Ground-state bootstrap of a soft mode with three components

On the whole of ℝ³, with ħ = 1, H = ½(p_x² + p_y² + p_z²) + V and
  V = (x² + y² + z²) + 0.5(x² + y² + z²)² + (x²y² + x²z² + y²z²) + 2(x + y + z) + (xy + yz + xz).
Bound the ground energy E₀ on both sides.

Bounds, including derived ones, are rounded outwards (lower ones down, upper ones up). Widths, growth factors and percentages come from the printed numbers, and keep two significant digits.

Expanded, V = 0.5x⁴ + 2x²y² + 2x²z² + 0.5y⁴ + 2y²z² + 0.5z⁴ + x² + xy + xz + y² + yz + z² + 2x + 2y + 2z. The ground state is invariant under (y, z) → (z, y) and (x, y) → (y, x). The partial derivatives of V are
  V_x = 2x³ + 4xy² + 4xz² + 2x + y + z + 2
  V_y = 4x²y + 2y³ + 4yz² + x + 2y + z + 2
  V_z = 4x²z + 4y²z + 2z³ + x + y + 2z + 2
Stationarity, ⟨[H, O]⟩ = 0, gives
  O = xp_x: ⟨p_x²⟩ = 2⟨x⁴⟩ + 4⟨x²y²⟩ + 4⟨x²z²⟩ + 2⟨x²⟩ + ⟨xy⟩ + ⟨xz⟩ + 2⟨x⟩
  O = p_x: 2⟨x³⟩ + 4⟨xy²⟩ + 4⟨xz²⟩ + 2⟨x⟩ + ⟨y⟩ + ⟨z⟩ + 2 = 0
So E₀ = ⟨ε⟩, with ε = 1.5x⁴ + 6x²y² + 6x²z² + 1.5y⁴ + 6y²z² + 1.5z⁴ + 2x² + 2xy + 2xz + 2y² + 2yz + 2z² + 3x + 3y + 3z.

Every state has ⟨O†O⟩ ≥ 0, and the ground state also has ⟨O†[H, O]⟩ ≥ 0, as O cannot lower its energy. For O = ∂_x + W, with a polynomial W, these are ⟨P⟩ ≥ 0 and ⟨N⟩ ≥ 0, where
  P = xV_x + W² − W_x, N = ½V_xx − 2WV_x + 0.5|∇W|², and likewise in the other variables.

From below:
  O = ∂_x + 0.8 + 1.8x + 0.2y + 0.2z − 0.2x² − 0.2xy − 0.2xz − 0.2y² + 0.1yz − 0.2z²: P₁ = 2.04x⁴ + 0.08x³y + 0.08x³z + 4.12x²y² + 0.04x²yz + 4.12x²z² + 0.08xy³ + 0.04xy²z + 0.04xyz² + 0.08xz³ + 0.04y⁴ − 0.04y³z + 0.09y²z² − 0.04yz³ + 0.04z⁴ − 0.72x³ − 0.8x²y − 0.8x²z − 0.8xy² + 0.2xyz − 0.8xz² − 0.08y³ − 0.04y²z − 0.04yz² − 0.08z³ + 4.92x² + 1.4xy + 1.4xz − 0.28y² + 0.24yz − 0.28z² + 5.28x + 0.52y + 0.52z − 1.16
  O = ∂_y + 0.8 + 0.2x + 1.8y + 0.2z − 0.2x² − 0.2xy + 0.1xz − 0.2y² − 0.2yz − 0.2z²: P₂ = 0.04x⁴ + 0.08x³y − 0.04x³z + 4.12x²y² + 0.04x²yz + 0.09x²z² + 0.08xy³ + 0.04xy²z + 0.04xyz² − 0.04xz³ + 2.04y⁴ + 0.08y³z + 4.12y²z² + 0.08yz³ + 0.04z⁴ − 0.08x³ − 0.8x²y − 0.04x²z − 0.8xy² + 0.2xyz − 0.04xz² − 0.72y³ − 0.8y²z − 0.8yz² − 0.08z³ − 0.28x² + 1.4xy + 0.24xz + 4.92y² + 1.4yz − 0.28z² + 0.52x + 5.28y + 0.52z − 1.16
  O = ∂_z + 0.8 + 0.2x + 0.2y + 1.8z − 0.2x² + 0.1xy − 0.2xz − 0.2y² − 0.2yz − 0.2z²: P₃ = 0.04x⁴ − 0.04x³y + 0.08x³z + 0.09x²y² + 0.04x²yz + 4.12x²z² − 0.04xy³ + 0.04xy²z + 0.04xyz² + 0.08xz³ + 0.04y⁴ + 0.08y³z + 4.12y²z² + 0.08yz³ + 2.04z⁴ − 0.08x³ − 0.04x²y − 0.8x²z − 0.04xy² + 0.2xyz − 0.8xz² − 0.08y³ − 0.8y²z − 0.8yz² − 0.72z³ − 0.28x² + 0.24xy + 1.4xz − 0.28y² + 1.4yz + 4.92z² + 0.52x + 0.52y + 5.28z − 1.16
  ε − 0.5P₁ − 0.5P₂ − 0.5P₃ = 0.44x⁴ − 0.06x³y − 0.06x³z + 1.835x²y² − 0.06x²yz + 1.835x²z² − 0.06xy³ − 0.06xy²z − 0.06xyz² − 0.06xz³ + 0.44y⁴ − 0.06y³z + 1.835y²z² − 0.06yz³ + 0.44z⁴ + 0.44x³ + 0.82x²y + 0.82x²z + 0.82xy² − 0.3xyz + 0.82xz² + 0.44y³ + 0.82y²z + 0.82yz² + 0.44z³ − 0.18x² + 0.48xy + 0.48xz − 0.18y² + 0.48yz − 0.18z² − 0.16x − 0.16y − 0.16z + 1.74
This is 1.62 plus a sum of squares, whose exact Gram matrix has size 10.
Hence E₀ ≥ 1.62.

From above:
  O = ∂_x + 2.8x: N₄ = −11.2x⁴ − 22.4x²y² − 22.4x²z² − 8.2x² − 5.6xy − 5.6xz + 2y² + 2z² − 11.2x + 4.92
  O = ∂_y + 2.8y: N₅ = −22.4x²y² − 11.2y⁴ − 22.4y²z² + 2x² − 5.6xy − 8.2y² − 5.6yz + 2z² − 11.2y + 4.92
  O = ∂_z + 2.8z: N₆ = −22.4x²z² − 22.4y²z² − 11.2z⁴ + 2x² − 5.6xz + 2y² − 5.6yz − 8.2z² − 11.2z + 4.92
  −ε − 0.19N₄ − 0.19N₅ − 0.19N₆ + 0.15V_x + 0.15V_y + 0.15V_z = 0.628x⁴ + 2.512x²y² + 2.512x²z² + 0.628y⁴ + 2.512y²z² + 0.628z⁴ + 0.3x³ + 0.6x²y + 0.6x²z + 0.6xy² + 0.6xz² + 0.3y³ + 0.6y²z + 0.6yz² + 0.3z³ − 1.202x² + 0.128xy + 0.128xz − 1.202y² + 0.128yz − 1.202z² − 0.272x − 0.272y − 0.272z − 1.9044
This is −2.61 plus a sum of squares, whose exact Gram matrix has size 10.
Hence E₀ ≤ 2.61.

Give weight 1 to x, y and z and weight 2 to each momentum. Both conditions, for all O up to a total weight, and stationarity, for products of two such O, form a semidefinite program in the moments. Its least and greatest ⟨H⟩ bound E₀, and its duals are checked exactly. The width between the bounds is relative to the zero-point energy, E₀ − min V ≈ 3.24.

constraints | free moments | lower | upper | width | seconds
⟨V⟩ with position moments only | 10 | −1.2581 | none | — | 0.02
weight 2, without ⟨O†[H, O]⟩ ≥ 0 | 9 | 1.68 | none | — | 0.03
weight 2 (13 operators) | 13 | 1.68 | 2.49 | 0.25 | 0.05
weight 3 (32 operators) | 34 | 1.9764 | 1.999 | 0.0070 | 0.2
weight 4 (71 operators) | 62 | 1.9787257 | 1.97891 | 5.7×10⁻⁵ | 2
weight 5 (140 operators) | 118 | 1.97873425 | 1.97873437 | 3.7×10⁻⁸ | 15

Trial states give E₀ ≤ 2.049 (Hartree product) and E₀ ≤ 1.97873427 (24 oscillator states a variable). The bootstrap's upper bound passes the first at weight 3.

With constraints left out at weight 4, each bound's distance from the opposite end of the best interval, [1.97873425, 1.97873427], grows by the factor in brackets:

restriction | lower | upper
no O above weight 2 mixes variables | 1.83 (×17000) | 2.23 (×1400)
no O above weight 2 mixes three variables | 1.978721 (×1.5) | 1.97911 (×2.1)
⟨O†O⟩ only without momenta | 1.85 (×15000) | 2.018 (×220)
⟨O†[H, O]⟩ ≥ 0 only to weight 3, stationarity kept | 1.9769 (×210) | 1.998 (×110)
⟨O†O⟩ only to weight 3 | 1.9776 (×130) | 1.9829 (×24)

The same constraints bound other means. The further columns are uncertified.

mean of | certified at weight 4 | a loose optimum at weight 2, without ⟨O†[H, O]⟩ ≥ 0 | Hartree product state
x | [−0.27362, −0.27358] | −0.26 | −0.26
x² | [0.29110, 0.29120] | 0.32 | 0.28
xy | [0.05251, 0.05257] | 0.034 | 0.070
x⁴ | [0.23512, 0.23529] | 0.30 | 0.21
p_x² | [1.19748, 1.19763] | 1.03 | 1.21

The variance of x is at least 0.216, so the dipole sum rule makes its polarizability at least 4 × 0.216² ≥ 0.186. A Gaussian with variances 0.21, 0.21 and 0.21, centred at (−0.26, −0.26, −0.26), gives E₀ ≤ 2.0568, above the best upper bound by 2.4% of the zero-point energy. The harmonic approximation min V + ½Σω, with min V ≈ −1.258 and ω ≈ 1.35, 1.35, 2.85, gives 1.517, which is provably too low.